Building the Kantorovich potential of three electrons on 10 sites of a triangular lattice

A finite lattice model has three electrons, at most one per site. Along two unit vectors at 60°, the sites are A (2,0), B (0,1), C (1,1), D (2,1), E (3,1), F (0,2), G (1,2), H (2,2), J (1,3), K (2,3):

     A
  B C D E
   F G H
      J K

The Coulomb pair energy 36/r is rounded to w = 36, 21, 18, 14, 12, 10 at squared distances r² = 1, 3, 4, 7, 9, 12. The mean occupations are ρ = A 0.7, B 0.35, C 0.35, D 0.4, E 0.4, F 0.2, G 0.2, H 0.2, J 0.1, K 0.1. A plan is a mixture of configurations (lists of occupied sites) with these means, and V is the least mean repulsion of any plan. No quantum state with these occupations has less.

The pair energies are
   B  C  D  E  F  G  H  J  K
A 21 36 36 21 18 21 18 14 12
B    36 18 12 36 21 14 14 10
C       36 18 36 36 21 18 14
D          36 21 36 36 21 18
E             14 21 36 18 21
F                36 18 21 14
G                   36 36 21
H                      36 36
J                         36

Given any potential u on the sites, call a configuration's repulsion minus its sum of u its net energy. If c is the lowest of the 120 net energies, averaging gives V ≥ c + Σ u_i ρ_i. Start from the Hartree potential Σ_{j≠i} w_ij ρ_j, rounded: u = A 57, B 56, C 81, D 81, E 58, F 66, G 78, H 72, J 59, K 50. The lowest is CDJ, with c = 75 − 81 − 81 − 59 = −146, so V ≥ −146 + 197.55 = 51.55.

If every lowest configuration has at most k electrons in a set S, but ρ(S) > k, raising u on S by δ gains δ(ρ(S) − k), until a fuller configuration ties. Each step scans many sets for an S with a large gain. It lists the configurations that are lowest, then one that ties with them soonest and its present net energy.
1. S = ADE has ρ = 1.5 but gets 1 from CDJ. DEF has 2 there, at 71 − 81 − 58 − 66 = −134, so δ = 12. Now u = (69, 56, 81, 93, 70, 66, 78, 72, 59, 50), c = −158, V ≥ 57.55.
2. S = ABC has ρ = 1.4 but gets at most 1 from CDJ, DEF. ACH has 2 there, at 75 − 69 − 81 − 72 = −147, so δ = 11. Now u = (80, 67, 92, 93, 70, 66, 78, 72, 59, 50), c = −169, V ≥ 61.95.
3. S = ABDEFGK has ρ = 2.35 but gets 1 from ACH, CDJ. ABD has 3 there, at 75 − 80 − 67 − 93 = −165, so δ = 4/2 = 2. Now u = (82, 69, 92, 95, 72, 68, 80, 72, 59, 52), c = −171, V ≥ 64.65.
4. S = BEFHJK has ρ = 1.35 but gets 1 from ABD, ACE, ACH, AEG, CDJ, CDK. ABH has 2 there, at 53 − 82 − 69 − 72 = −170, so δ = 1. Now u = (82, 70, 92, 95, 73, 69, 80, 73, 60, 53), c = −172, V ≥ 65.
5. S = F has ρ = 0.2 but gets none from ABD, ABH, ACE, ACH, AEG, BDE, BDJ, BDK, CDJ, CDK. ADF has 1 there, at 75 − 82 − 95 − 69 = −171, so δ = 1. Now u = (82, 70, 92, 95, 73, 70, 80, 73, 60, 53), c = −172, V ≥ 65.2.
6. S = BCFG has ρ = 1.1 but gets 1 from ABD, ABH, ACE, ACH, ADF, AEF, AEG, BDE, BDJ, BDK, CDJ, CDK. BDG has 2 there, at 75 − 70 − 95 − 80 = −170, so δ = 2. Now u = (82, 72, 94, 95, 73, 72, 82, 73, 60, 53), c = −174, V ≥ 65.4.

The lowest configurations can now be mixed into ρ, and such a plan attains the bound:
probability | configuration | repulsion | sum of u
0.2 | ACE | 36 + 21 + 18 = 75 | 249
0.15 | ABH | 21 + 18 + 14 = 53 | 227
0.1 | ADF | 36 + 18 + 21 = 75 | 249
0.1 | AEF | 21 + 18 + 14 = 53 | 227
0.1 | AEG | 21 + 21 + 21 = 63 | 237
0.1 | BDG | 18 + 21 + 36 = 75 | 249
0.1 | BDJ | 18 + 14 + 21 = 53 | 227
0.1 | CDK | 36 + 14 + 18 = 68 | 242
0.05 | ACH | 36 + 18 + 21 = 75 | 249
Hence V = 0.2·75 + 0.15·53 + 0.1·75 + 0.1·53 + 0.1·63 + 0.1·75 + 0.1·53 + 0.1·68 + 0.05·75 = 65.4, which is 33.18 below the mean field, Σ_{i<j} w_ij ρ_i ρ_j ≈ 98.58. Relative to that 33.18, the gap was 42% initially, 24% after step 1, 2.3% after step 3 and 0.60% after step 5.

A state with this density exceeds V by its mean net energy above c. The next configurations are ABE (1 above), ABG (1 above), AFH (1 above), BCE (1 above), BEG (1 above) and CEJ (1 above). So any state with this density, quantum or classical, whose repulsion is at most 65.5 has at least 90% of its probability on the 14 lowest ones.